Closed-form bounds for Thiele's hydrocarbon in the Hubbard model

The molecule is C₃₂H₂₄, with the SMILES C1=CC=C(C(C2=CC=CC=C2)=C2C=CC(=C(C3=CC=CC=C3)C3=CC=CC=C3)C=C2)C=C1. Its 32 carbons, numbered in that order, have one π orbital each, and the 36 bonds are 1–2–…–11, 12–13–…–22, 23–24–25–26–27–28, 29–30, 31–32, 1–32, 4–31, 5–12, 6–11, 12–30, 15–29, 16–23, 17–22 and 23–28. The Hamiltonian is H = −t Σ hᵢⱼ + U Σ nᵢ↑nᵢ↓, where hᵢⱼ = Σσ (c†ᵢσ cⱼσ + h.c.) hops along a bond. Here t = 1 and U = 6, so energies are in units of t.

We bracket E₀, the lowest energy of this finite lattice model with 32 π electrons, from the bond graph and its spectrum. Working figures are rounded, while bounds come from interval arithmetic.

Bounds are rounded outwards (lower ones down, upper ones up), and working figures to the nearest. Gaps and percentages come from the printed bounds.

The graph is bipartite, with the 16 atoms 1, 3, 5, 7, 9, 11, 13, 15, 17, 19, 21, 23, 25, 27, 30 and 31 on one sublattice and 16 on the other, so by Lieb's theorem the ground state has spin 0. Its adjacency matrix A has no zero eigenvalues, and the eigenvalues are ±x, where y = x² solves y¹⁶ − 36y¹⁵ + 582y¹⁴ − … + 256 = 0. So x = 2.44016, 2.33760, 2 (three times), 1.63326, 1.37452, 1 (eight times) and 0.15618. Dropping the repulsion gives E₀ ≥ −2Σx ≥ −43.884.

At half filling the repulsion equals 3Σ(nᵢ − 1)². Give each atom all of its repulsion and half of each hop. Its d neighbours act as one orbital with hopping √d/2, so that star's lowest energy is 1.5 − √(2.25 + d). With 24 of degree 2 and eight of degree 3, E₀ ≥ −24×0.5616 − 8×0.7913 = −19.8088.

Langer and Mattis's bound splits H − 48 by spin, into two copies of Tσ + 1.5Σsᵢ(nᵢσ − ½), where Tσ is one spin's hopping and sᵢ = 2nᵢ,−σ − 1 = ±1 is conserved. With s the diagonal matrix of those signs, each is at least −½tr√(A² + 2.25 − 1.5(As + sA)). Changing sign on one sublattice reverses only the last term, so by concavity it can be dropped:
E₀ ≥ 48 − tr√(A² + 2.25) ≈ 48 − 2(2.8643 + 2.7775 + 3×2.5000 + 2.2176 + 2.0345 + 8×1.8028 + 1.5081) = −18.6488, and the certified bound is E₀ ≥ −18.649.

For upper bounds, let the two spins fill the negative levels of −A with opposite staggered potentials ±Δ. At Δ = 2.6, with ω = √(x² + Δ²), each eigenvalue ±x contributes −x²/ω to the hopping energy and Δ/ω to the total staggered moment.

x | eigenvalues | ω | x²/ω | Δ/ω
2.44016 | 2 | 3.56572 | 1.66990 | 0.72917
2.33760 | 2 | 3.49634 | 1.56288 | 0.74363
2.00000 | 6 | 3.28024 | 1.21942 | 0.79262
1.63326 | 2 | 3.07043 | 0.86878 | 0.84679
1.37452 | 2 | 2.94097 | 0.64241 | 0.88406
1.00000 | 16 | 2.78568 | 0.35898 | 0.93334
0.15618 | 2 | 2.60469 | 0.00936 | 0.99820

The hopping energy is −22.56686, and the moment per atom is m = 0.877902. Each atom's double occupancy is (1 − mᵢ²)/4, and uneven moments only lower the total, so this spin-density wave's repulsion is at most 48(1 − m²) ≈ 11.00583, and E₀ ≤ −11.561. A self-consistent unrestricted determinant reaches −11.580, with |n↑ − n↓| = 0.89 (1, 2, 3, 7, 8, 9, 10, 11, 13, 14, 18, 19, 20, 21, 22, 24, 25, 26, 27, 28, 29, 30, 31, 32), 0.85 (5, 16) and 0.84 (4, 6, 12, 15, 17, 23) on the atoms in brackets.

A product of singlets puts the six-electron ground state on the hexagons {1, 2, 3, 4, 31, 32}, {6, 7, 8, 9, 10, 11}, {12, 13, 14, 15, 29, 30}, {17, 18, 19, 20, 21, 22} and {23, 24, 25, 26, 27, 28} (at most −2.6485 each), and leaves one electron on each of atoms 5 and 16. The other six bonds average to zero, so E₀ ≤ −13.242.

With the product of singlets, −18.649 ≤ E₀ ≤ −13.242, a gap of 41% of that state's binding energy from separate atoms. The ground state is also a trial state at any other U′, with energy E₀ + (U′ − 6)D, where D = Σ⟨nᵢ↑nᵢ↓⟩. Langer and Mattis's bound is −29.124 at U′ = 2.5 and −8.311 at U′ = 16.5, so (−8.311 + 13.242)/10.5 ≤ D ≤ (−13.242 + 29.124)/3.5. The mean double occupancy D/32 therefore lies between 0.014 and 0.142.